Bounds from the relative motion of a pair: 9 bosons in a 2D trap at coupling 0.7

In the 2D continuum and in oscillator units, 9 bosons have H = Σ (pᵢ² + rᵢ²)/2 + Σ 0.7/rᵢⱼ, with 36 pairs. Bound the lowest energy E.

Final and intermediate bounds are rounded outwards (lower ones down, upper ones up), with their coefficients rounded in the safe direction. Gaps come from the printed bounds.

1. Hall and Post's identity. Σ pᵢ² = ((Σ pᵢ)² + Σ (pᵢ − pⱼ)²)/9, and the same holds for positions. So H is the centre of mass, at 1, plus 2/9 of a sum over pairs of h = −∇² + r²/4 + 3.15/r.

2. The pair. If φu > 0 and Q = r(h − ε)(φu)/φ ≥ 0, then h ≥ ε at that angular momentum, by Barta's inequality. The polynomial u is the series solution of Q = 0, cut off and rounded down.
ε = 3.14, φ = exp(−0.165r²): Q = −ru″ − (1 − 0.66r²)u′ + (3.15 − 2.48r + 0.1411r³)u.
Then u = 1 + 3.1r gives Q ≥ 0.05 + 7.28r − 5.65r² + 0.141r³ + 0.437r⁴ ≥ r(r − 1.972)²(1.8645 + 0.437r), term by term.
ε = 3.375, φ = exp(−0.24r²): Q = −ru″ − (1 − 0.96r²)u′ + (3.15 − 2.415r + 0.0196r³)u.
Then u = 1 + 3.15r + 1.876r² gives Q ≥ 0.0035r + 1.3261r² − 0.90902r³ + 0.06174r⁴ + 0.036769r⁵ ≥ r²(r − 2.37)²(0.2360 + 0.036769r), term by term.
The first polynomial gives E ≥ 1 + 8·3.14 = 26.12, and the last E ≥ 1 + 8·3.375 = 28.

3. A tangent instead. 1/r is convex in r², so 1/r ≥ 3/(2d) − r²/(2d³) for any d > 0, which leaves a solvable oscillator. The sum of rᵢⱼ² is the particle number times the sum of squared distances from the centre of mass, so only the relative modes soften, to a frequency Ω. Here Ω² = 1 − 6.3/d³ and the constant is 37.8/d. Filling shells, the relative modes give at least 8Ω. At and near the optimized d:
d = 2: Ω = √(1 − 6.3/2³) ≥ 0.4609 and E ≥ 1 + 8·0.4609 + 37.8/2 ≥ 23.58
d = 2.5: Ω = √(1 − 6.3/2.5³) ≥ 0.7725 and E ≥ 1 + 8·0.7725 + 37.8/2.5 = 22.3

4. A trial state. With all 9 in exp(−r²/2), the relative motion has the oscillator energy 8, half of it kinetic, and Σ⟨1/rᵢⱼ⟩ = 36·√(π/2) ≤ 45.120.

5. The upper bound. Stretching only the relative coordinates by t gives ⟨H⟩ ≤ 1 + 4/t² + 4t² + 31.584/t. At t = 1.66, E ≤ 32.51.

Result: 28 ≤ E ≤ 32.51. Relative to the trial energy's rise above the free level, 32.51 − 9 = 23.51, the gaps are 27.2% (first polynomial), 19.2% (last polynomial) and 38.0% (tangent). The pair's numerical solution, which guided each ε, would raise 28 to 28.21 (uncertified).

Second case. 9 bosons have H = Σ (pᵢ² + rᵢ²)/2 + Σ 1.1/rᵢⱼ, with 36 pairs.

1. Hall and Post's identity. Σ pᵢ² = ((Σ pᵢ)² + Σ (pᵢ − pⱼ)²)/9, and the same holds for positions. So H is the centre of mass, at 1, plus 2/9 of a sum over pairs of h = −∇² + r²/4 + 4.95/r.

2. The pair.
ε = 3.9, φ = exp(−0.125r²): Q = −ru″ − (1 − 0.5r²)u′ + (4.95 − 3.4r + 0.1875r³)u.
Then u = 1 + 4.9r gives Q ≥ 0.05 + 20.8r − 14.3r² + 0.187r³ + 0.918r⁴ ≥ r(r − 2.212)²(4.2482 + 0.918r), term by term.
ε = 4.18, φ = exp(−0.205r²): Q = −ru″ − (1 − 0.82r²)u′ + (4.95 − 3.36r + 0.0819r³)u.
Then u = 1 + 4.9r + 5.2r² gives Q ≥ 0.05 + 0.095r + 13.2r² − 8.87r³ + 0.401r⁴ + 0.425r⁵ ≥ r²(r − 2.342)²(2.3917 + 0.425r), term by term.
ε = 4.299, φ = exp(−0.245r²): Q = −ru″ − (1 − 0.98r²)u′ + (4.95 − 3.319r + 0.0099r³)u.
Then u = 1 + 4.95r + 5.29r² + 1.62r³ gives Q ≥ 0.0235r + 0.02745r² + 0.8397r³ − 0.5650r⁴ + 0.05237r⁵ + 0.01603r⁶ ≥ r³(r − 2.51)²(0.1328 + 0.01603r), term by term.
The first polynomial gives E ≥ 1 + 8·3.9 = 32.2, and the last E ≥ 1 + 8·4.299 ≥ 35.39.

3. A tangent instead. Here Ω² = 1 − 9.9/d³ and the constant is 59.4/d. Filling shells, the relative modes give at least 8Ω. At and near the optimized d:
d = 2.27: Ω = √(1 − 9.9/2.27³) ≥ 0.3919 and E ≥ 1 + 8·0.3919 + 59.4/2.27 ≥ 30.30
d = 2.8: Ω = √(1 − 9.9/2.8³) ≥ 0.7409 and E ≥ 1 + 8·0.7409 + 59.4/2.8 ≥ 28.14

4. A trial state. As in the last case.

5. The upper bound. Stretching only the relative coordinates by t gives ⟨H⟩ ≤ 1 + 4/t² + 4t² + 49.632/t. At t = 1.9, E ≤ 42.68.

Result: 35.39 ≤ E ≤ 42.68. Relative to the trial energy's rise above the free level, 42.68 − 9 = 33.68, the gaps are 31.1% (first polynomial), 21.6% (last polynomial) and 36.8% (tangent). The pair's numerical solution would raise 35.39 to 35.47 (uncertified).

Third case. 9 bosons have H = Σ (pᵢ² + rᵢ²)/2 + Σ 1.6/rᵢⱼ, with 36 pairs.

1. Hall and Post's identity. Σ pᵢ² = ((Σ pᵢ)² + Σ (pᵢ − pⱼ)²)/9, and the same holds for positions. So H is the centre of mass, at 1, plus 2/9 of a sum over pairs of h = −∇² + r²/4 + 7.2/r.

2. The pair.
ε = 4.7, φ = exp(−0.075r²): Q = −ru″ − (1 − 0.3r²)u′ + (7.2 − 4.4r + 0.2275r³)u.
Then u = 1 + 7.2r gives Q ≥ 47.4r − 29.6r² + 0.227r³ + 1.63r⁴ ≥ r(r − 2.415)²(8.0999 + 1.63r), term by term.
ε = 5.07, φ = exp(−0.175r²): Q = −ru″ − (1 − 0.7r²)u′ + (7.2 − 4.37r + 0.1275r³)u.
Then u = 1 + 7.2r + 11.8r² gives Q ≥ 0.27r + 58.53r² − 34.92r³ + 0.918r⁴ + 1.504r⁵ ≥ r²(r − 2.59)²(8.708 + 1.504r), term by term.
ε = 5.22, φ = exp(−0.22r²): Q = −ru″ − (1 − 0.88r²)u′ + (7.2 − 4.34r + 0.0564r³)u.
Then u = 1 + 7.2r + 11.8r² + 6.67r³ gives Q ≥ 0.3r + 0.018r² + 17.63r³ − 10.94r⁴ + 0.6655r⁵ + 0.3761r⁶ ≥ r³(r − 2.58)²(2.606 + 0.3761r), term by term.
ε = 5.281, φ = exp(−0.245r²): Q = −ru″ − (1 − 0.98r²)u′ + (7.2 − 4.301r + 0.0099r³)u.
Then u = 1 + 7.2r + 11.88r² + 6.847r³ + 1.343r⁴ gives Q ≥ 0.019r + 0.0018r² + 0.00922r³ + 0.42211r⁴ − 0.39408r⁵ + 0.067785r⁶ + 0.013295r⁷ ≥ r⁴(r − 1.88)²(0.1177 + 0.013295r), term by term.
The first polynomial gives E ≥ 1 + 8·4.7 = 38.6, and the last E ≥ 1 + 8·5.281 ≥ 43.24.

3. A tangent instead. Here Ω² = 1 − 14.4/d³ and the constant is 86.4/d. Filling shells, the relative modes give at least 8Ω. At and near the optimized d:
d = 2.5: Ω = √(1 − 14.4/2.5³) = 0.28 and E ≥ 1 + 8·0.28 + 86.4/2.5 = 37.8
d = 3.1: Ω = √(1 − 14.4/3.1³) ≥ 0.7187 and E ≥ 1 + 8·0.7187 + 86.4/3.1 ≥ 34.62

4. A trial state. As in the last case.

5. The upper bound. Stretching only the relative coordinates by t gives ⟨H⟩ ≤ 1 + 4/t² + 4t² + 72.192/t. At t = 2.1, E ≤ 53.93.

Result: 43.24 ≤ E ≤ 53.93. Relative to the trial energy's rise above the free level, 53.93 − 9 = 44.93, the gaps are 34.1% (first polynomial), 23.8% (last polynomial) and 35.9% (tangent). The pair's numerical solution would raise 43.24 to 43.35 (uncertified).